The mixture A₅B₄C in a one-dimensional trap, with contact forces

Five bosons A of mass 3, four bosons B of mass 4 and one particle C of mass 6 move in ℝ, each with p²/2m + ½mx² (ħ = ω = 1). A pair at distance r has V = 0.2δ(r) for AA, V = −0.3δ(r) for AB, V = −0.1δ(r) for AC, V = 0.2δ(r) for BB and V = −0.1δ(r) for BC. E is the ground-state energy.

Bounds, including those on the pairs' levels, are rounded outwards (lower ones down, upper ones up). The gap and percentages come from the printed numbers.

The total mass is 15 + 16 + 6 = 37. Post's identity makes H − 1/2 a sum of pair terms ½wp² + ½kr² + V, with k = mm′/37 and w = (m + m′)²/(37mm′). For gδ(r) the lowest level is η√(wk), where 2Γ(¾ − η/2)/Γ(¼ − η/2) = −γ and γ = g/(w³k)^¼.
pair | number | k | w | √(wk) | γ | η | level ≥
AA | 10 | 9/37 | 4/37 | 0.1622 | 1.5105 | 1.0058 | 0.1631
AB | 20 | 12/37 | 49/444 | 0.1892 | −2.0762 | −2.1013 | −0.3976
AC | 5 | 18/37 | 9/74 | 0.2432 | −0.5814 | 0.0861 | 0.0209
BB | 6 | 16/37 | 4/37 | 0.2162 | 1.3081 | 0.9657 | 0.2087
BC | 4 | 24/37 | 25/222 | 0.2703 | −0.5732 | 0.0933 | 0.0252
So E ≥ 0.5 + 10 × 0.1631 − 20 × 0.3976 + 5 × 0.0209 + 6 × 0.2087 + 4 × 0.0252 = −4.3635.

The internal kinetic energy of A₅ and B₄ can be reshared, since any normalized mix of pᵢ − P/N, pⱼ − P′/N′ and two species' relative momentum is conjugate to r, with P and P′ their total momenta. A share s from N bosons of total mass M gives like pairs w = 4s/M, and n unlike pairs √w = Σ√(s(N − 1)²/Mn) + √((M + M′)²/37MM′n). A gives 0.122 (was 15/37) to AA, 0.808 (was 16/37) to AB and 0.07 (was 6/37) to AC; B gives 0.808 (was 15/37) to AB, 0.125 (was 16/37) to BB and 0.067 (was 6/37) to BC (70 ms to optimize).
pair | w, rounded down | √(wk) | γ | η | level ≥
AA | 0.122 × 4/15 ≥ 0.032533 | 0.08896 | 3.718 | 1.2378 | 0.1101
AB | [√(0.808 × 4/75) + √(0.808 × 9/320) + √(961/177600)]² ≥ 0.18653 | 0.2460 | −1.4006 | −0.8787 | −0.2162
AC | [√(0.07 × 16/75) + √(49/1850)]² ≥ 0.081195 | 0.1987 | −0.7872 | −0.1090 | −0.0217
BB | 0.125 × 1/4 ≥ 0.031250 | 0.11625 | 3.3183 | 1.21250 | 0.1409
BC | [√(0.067 × 9/64) + √(121/3552)]² ≥ 0.079317 | 0.2268 | −0.74554 | −0.0672 | −0.0153
Now E ≥ 0.5 + 10 × 0.1101 − 20 × 0.2162 − 5 × 0.0217 + 6 × 0.1409 − 4 × 0.0153 = −2.0473.

From above take exp(−½Σar²), with a = 0.085 for AA, 0.76 for AB, 0.71 for AC, 0.2 for BB and 0.95 for BC. A pair has ⟨r²⟩ = (1/2)R and ⟨δ⟩ = 1/√(πR), where R is its resistance in a network of conductances a. Modes within A have stiffness 5 × 0.085 + 4 × 0.76 + 1 × 0.71 = 4.175 and within B have stiffness 5 × 0.76 + 4 × 0.2 + 1 × 0.95 = 5.55. Energies are rounded up.
pair | R | (1/4)a(1/m + 1/m′) | (1/4)kR | ⟨V⟩ | all such pairs
AA | 2/4.175 ≈ 0.4790 | 0.0142 | 0.0292 | 0.1631 | 2.0650
AB | (4/5)/4.175 + (3/4)/5.55 + 1/17.035 ≈ 0.3855 | 0.1109 | 0.0313 | −0.2726 | −2.6080
AC | (4/5)/4.175 + 1/6.590 ≈ 0.3434 | 0.0888 | 0.0418 | −0.0962 | 0.1720
BB | 2/5.55 ≈ 0.3604 | 0.0250 | 0.0390 | 0.1880 | 1.5120
BC | (3/4)/5.55 + 1/6.678 ≈ 0.2849 | 0.0990 | 0.0462 | −0.1057 | 0.1580
With the centre of mass, E ≤ 1.7990.

So −2.0473 ≤ E ≤ 1.7990. The gap 3.8463 is 42% of the trial state's Σ|⟨V⟩| = 9.11, and resharing closed 38% of Post's. Gaussians of the unrounded widths overshoot the reshared levels by totals of 0.9918 for AA, 1.9176 for AB, 0.1321 for AC, 0.6467 for BB and 0.1016 for BC, leaving 0.0565 for the trial state's extra kinetic energy and rounding. Attraction wins, as E is below the free 5. Without the trap this state has internal energy −0.246 or less, so some of the atoms bind by themselves.

Changing only AB gives:
V for AB | A's share to AB | Post | reshared | upper
0.3δ(r) | 0.44 | 7.726 | 7.758 | 10.121
−0.15δ(r) | 0.63 | 2.120 | 2.426 | 4.296
−0.6δ(r) | 0.947 | −28.978 | −15.666 | −4.982